The three lowest ¹D° levels of O⁶⁺, with the nucleus screened at κ = 0.015

Two electrons move in continuous space around a fixed nucleus of charge 8. In atomic units,
H = p₁²/2 + p₂²/2 − 8exp(−0.015r₁)/r₁ − 8exp(−0.015r₂)/r₂ + 1/r₁₂.
The ¹D° sector has L = 2, odd parity and symmetry in the positions of 1 and 2. It has no s orbitals, so its continuum starts at E∞, the screened 2p energy of O⁷⁺. Enclose its lowest levels E₁ ≤ E₂ ≤ E₃, relative to the binding energies Bₖ = E∞ − Eₖ, taking the bound on E₄ from a homotopy.

Bounds and the final ranges are rounded outwards (lower ends down, upper ends up), but Ritz values along the path to the nearest. Gaps, shortfalls and margins come from the printed numbers, unless stated otherwise.

The start. Dropping 1/r₁₂ leaves H(0), two electrons in −8exp(−0.015r)/r. Counting nodes in interval arithmetic gives −7.880560410 ≤ E∞ ≤ −7.880560409. Every other orbital with l ≥ 1 lies above −3.5, and twice that exceeds E∞, so below E∞ one electron stays in 2p. Screening raises a level by between 0 and 0.12:
orbital | Coulomb | screened ≥ | Coulomb + 0.12
3d | −3.55556 | −3.43678 | −3.43556
4d | −2.00000 | −1.88235 | −1.88000
5d | −1.28000 | −1.16381 | −1.16000
6d | −0.88889 | −0.77446 | −0.76889
7d | −0.65306 | −0.54065 | −0.53306
8d | −0.50000 | −0.38991 | −0.38000
9d | −0.39506 | −0.28749 | −0.27506
10d | −0.32000 | −0.21515 | −0.20000
11d | −0.26446 | −0.16252 | −0.14446
Adding E∞, the lowest ¹D° levels of H(0) are at least −11.3174 (2p3d), −9.7630 (2p4d), −9.0444 (2p5d), −8.6551 (2p6d), −8.4213 (2p7d), −8.2705 (2p8d), −8.1681 (2p9d), −8.0958 (2p10d) and −8.0431 (2p11d).

The homotopy. H(t) = H(0) + t/r₁₂ increases with t, so a lower bound on a level holds for all later t. Each step picks a t at which level j is still under the known bound ρ on level j + 1, and bounds level j by Temple's inequality, Eⱼ ≥ ⟨H⟩ − σ²/(ρ − ⟨H⟩), for a function of 165 terms with variance σ². It starts from H(0)'s level 5, and rounds each bound down:
t | known | ⟨H(t)⟩ | σ² | new
1 | E₅ ≥ −8.4213 | −8.45891 | 2.01e-6 | E₄ ≥ −8.459
So the index falls from 5 to 4, and that level's Ritz value at t = 1 is −8.4589.

The lowest Ritz values along the path, in the homotopy's space of 165 terms:
t | E₁ | E₂ | E₃ | E₄
0 | −11.3173 | −9.7629 | −9.0444 | −8.6550
0.25 | −11.1323 | −9.6525 | −8.9718 | −8.6039
0.5 | −10.9504 | −9.5446 | −8.9011 | −8.5542
0.75 | −10.7716 | −9.4392 | −8.8323 | −8.5059
1 | −10.5961 | −9.3365 | −8.7653 | −8.4589

Temple and Lehmann. Take the bound on E₄ as ρ = −8.459. No level lies between E₃ and ρ, so (H − E₃)(H + 8.459) ≥ 0. Any ψ with ⟨H⟩ < −8.459 and variance σ² then gives E₃ ≥ ⟨H⟩ − σ²/(−8.459 − ⟨H⟩). Temple's bound uses the third Rayleigh–Ritz function, and Lehmann's the function that maximizes the right-hand side, among
ψ = [Aw₂P(Ω) + Aw₁P(Ω − 2)] exp(−4r₁ − 1.8r₂) + Aw₂P(Ω − 2) exp(−6r₁ − 6r₂) + (1 ↔ 2),
where wⱼ = xⱼ + iyⱼ, A = w₁z₂ − z₁w₂, and each P(n) is any polynomial of degree n in r₁, r₂, r₁₂ (absent for n < 0). The table gives the Ritz upper bound, that function's variance, the two lower bounds, and the gap from Lehmann to Ritz.
Ω | terms | Ritz | σ² | Temple | Lehmann | gap/B₃ | seconds
1 | 4 | −4.73 | 12.9 | – | – | – | 0.09
2 | 12 | −8.592 | 0.516 | −12.5 | −9.35 | 0.86 | 0.3
3 | 28 | −8.748 | 0.0854 | −9.05 | −8.792 | 0.050 | 0.5
4 | 55 | −8.7641 | 0.00961 | −8.796 | −8.7661 | 0.0023 | 1
5 | 96 | −8.76527 | 7.02e-4 | −8.7676 | −8.76538 | 1.2e-4 | 2
6 | 154 | −8.7653250 | 3.02e-5 | −8.765424 | −8.7653292 | 4.7e-6 | 5
Up to Ω = 1 the Ritz value exceeds −8.459, so no lower bound is given. Interval arithmetic certifies −8.7653292 ≤ E₃ ≤ −8.7653250, and the upper bound gives the scale B₃ ≈ 0.8848.

A certificate of 10 terms:
ψ = (1 + 0.145r₁₂ − 0.791r₂² − 0.135r₂r₁₂ + 0.216r₂³ + 0.0276r₂²r₁₂) Aw₂ exp(−4r₁ − 1.8r₂) + (−0.113 + 0.0457r₂) Aw₁ exp(−4r₁ − 1.8r₂) + (2.58r₂ + 2.66r₁) Aw₂ exp(−6r₁ − 6r₂) + (1 ↔ 2)
has ⟨H⟩ ≈ −8.7407 and σ² ≈ 0.0153. Subtracting 0.0153/0.2817 gives E₃ ≥ −8.796, which is 0.035 B₃ short of the upper bound. Refitting without each term in turn, with unrounded coefficients, multiplies the shortfall by 15, 1.6, 18, 1.6, 20, 1.4, 1.6, 1.4, 1.8, 1.7.

Where the slack in E₃ is. By quadrature, each range of the larger distance holds these shares of the Ritz function's probability and variance:
max(r₁, r₂) | probability at Ω = 5 | σ² at Ω = 2 | σ² at Ω = 5
below 0.2 | < 0.1% | 2.3% | 26.4%
0.2 to 1 | 3.9% | 70.7% | 43.2%
1 to 5 | 42.7% | 22.4% | 23.2%
5 to 10 | 53.4% | 4.6% | 6.8%
above 10 | < 0.1% | < 0.1% | 0.4%

Level 2. The lower bound on E₃, rounded down, now serves as ρ = −8.766, with
ψ = [Aw₂P(Ω) + Aw₁P(Ω − 2)] exp(−4r₁ − 2.3r₂) + Aw₂P(Ω − 2) exp(−6r₁ − 6r₂) + (1 ↔ 2).
Ω | terms | Ritz | σ² | Temple | Lehmann | gap/B₂ | seconds
1 | 4 | −9.106 | 0.507 | −10.6 | −10.6 | 1.0 | 0.08
2 | 12 | −9.316 | 0.106 | −9.51 | −9.363 | 0.032 | 0.3
3 | 28 | −9.3353 | 0.0104 | −9.354 | −9.3372 | 0.0013 | 0.6
4 | 55 | −9.336452 | 6.60e-4 | −9.3377 | −9.336552 | 6.9e-5 | 1
5 | 96 | −9.3364947 | 2.23e-5 | −9.336534 | −9.3364999 | 3.6e-6 | 2
6 | 154 | −9.33649576 | 9.62e-7 | −9.3364975 | −9.33649623 | 3.2e-7 | 4
At Ω = 2, by the unrounded values, Lehmann gives up about 0.013 in ⟨H⟩ to cut σ² from 0.106 to 0.0320. So −9.33649623 ≤ E₂ ≤ −9.33649576, and the upper bound gives the scale B₂ ≈ 1.456.

A certificate of 9 terms:
ψ = (1 − 0.352r₂ + 0.0633r₁₂ − 0.0878r₁r₂ + 0.0925r₁r₁₂ − 0.0173r₁₂² − 0.114r₂³ + 0.0493r₁r₂² − 0.0504r₁r₂r₁₂) Aw₂ exp(−4r₁ − 2.3r₂) + (1 ↔ 2)
has ⟨H⟩ ≈ −9.32940 and σ² ≈ 0.006025. Subtracting 0.006025/0.5634 gives E₂ ≥ −9.3401, which is 0.0025 B₂ short of the upper bound. Refitted without each term in turn, the shortfall grows by factors of 84, 13, 2.2, 1.9, 2.2, 1.9, 200, 1.8, 2.0.

What mattered for E₂. With the space at Ω = 5 restricted in one way at a time, the unrounded bounds lie this far from the unrounded Ritz value at Ω = 6, in units of B₂:
restriction | terms | Ritz above | Lehmann below
full space | 96 | 7.2e-7 | 2.8e-6
without exp(−6r₁ − 6r₂) | 76 | 3.0e-6 | 9.2e-6
no r₁₂ in P | 41 | 3.8e-4 | 0.0063
even powers of r₁₂ in P | 60 | 2.4e-5 | 0.0013
P linear in r₁₂ | 68 | 3.0e-6 | 1.1e-4
P quadratic in r₁₂ | 84 | 7.6e-7 | 6.3e-6
only the factor Aw₂ | 76 | 1.2e-6 | 5.4e-6

Level 1. The lower bound on E₂, rounded down, now serves as ρ = −9.34, with
ψ = [Aw₂P(Ω) + Aw₁P(Ω − 2)] exp(−4r₁ − 3r₂) + Aw₂P(Ω − 2) exp(−6r₁ − 6r₂) + (1 ↔ 2).
Ω | terms | Ritz | σ² | Temple | Lehmann | gap/B₁ | seconds
0 | 1 | −10.45 | 0.471 | −10.88 | −10.88 | 0.16 | 0.08
1 | 4 | −10.585 | 0.0573 | −10.632 | −10.606 | 0.0077 | 0.1
2 | 12 | −10.59583 | 0.00401 | −10.5991 | −10.59659 | 2.8e-4 | 0.4
3 | 28 | −10.596140 | 2.00e-4 | −10.59630 | −10.596192 | 1.9e-5 | 0.8
4 | 55 | −10.59614826 | 1.161e-5 | −10.5961576 | −10.5961552 | 2.6e-6 | 1
So −10.5961552 ≤ E₁ ≤ −10.59614826, and the upper bound gives the scale B₁ ≈ 2.716.

A certificate of 8 terms:
ψ = (1 + 0.5r₂ + 0.16r₁₂ − 0.083r₁r₂ + 0.093r₁r₁₂ − 0.023r₁₂² + 0.11r₂³) Aw₂ exp(−4r₁ − 3r₂) + (0.017r₁₂) Aw₁ exp(−4r₁ − 3r₂) + (1 ↔ 2)
has ⟨H⟩ ≈ −10.59590 and σ² ≈ 0.00174. Subtracting 0.00174/1.2559 gives E₁ ≥ −10.5973, which is 4.2e-4 B₁ short of the upper bound. Refitted without each term in turn, the shortfall grows by factors of 140, 28, 4.9, 1.8, 1.8, 1.5, 8.2, 1.1.

Uncertified moments of three trial functions for E₁, where a cusp is the mean logarithmic slope of ψ/A at contact:
function | Ritz, Ω = 2 | Lehmann, Ω = 2 | Ritz, Ω = 4
⟨r₁⟩ = ⟨r₂⟩ | 1.030 | 1.015 | 1.032
⟨r₁₂⟩ | 1.629 | 1.604 | 1.633
⟨1/r₁₂⟩ | 0.6962 | 0.7055 | 0.6953
cusp in r₁ (Kato's value: −4) | −4.005 | −4.002 | −4.000

What the starting level buys:
start at t = 0 | steps in t | E₄ ≥ | margin over E₃'s upper bound, in B₃
E₄ ≥ −8.6551 | none | −8.6551 | 0.12
E₅ ≥ −8.4213 | 1 | −8.459 | 0.35
E₆ ≥ −8.2705 | 1, 1 | −8.459 | 0.35
E₇ ≥ −8.1681 | 0.905, 1, 1 | −8.459 | 0.35
E₈ ≥ −8.0958 | 0.805, 1, 1, 1 | −8.459 | 0.35
E₉ ≥ −8.0431 | 0.72, 1, 1, 1, 1 | −8.459 | 0.35

What follows. One unit of energy is about 27.211 eV, and the approximate values come from the lower ends. The last 2 columns show how far each lower bound falls short of the best upper one, divided by that level's scale.
k | Bₖ | ≈ Bₖ in eV | H(0) | Lehmann
1 | 2.71558785 to 2.71559480 | 73.9 | 0.27 | 2.6e-6
2 | 1.45593535 to 1.45593583 | 39.6 | 0.29 | 3.2e-7
3 | 0.8847645 to 0.8847688 | 24.1 | 0.32 | 4.7e-6
The fourth ¹D° level is bound by at most 0.58.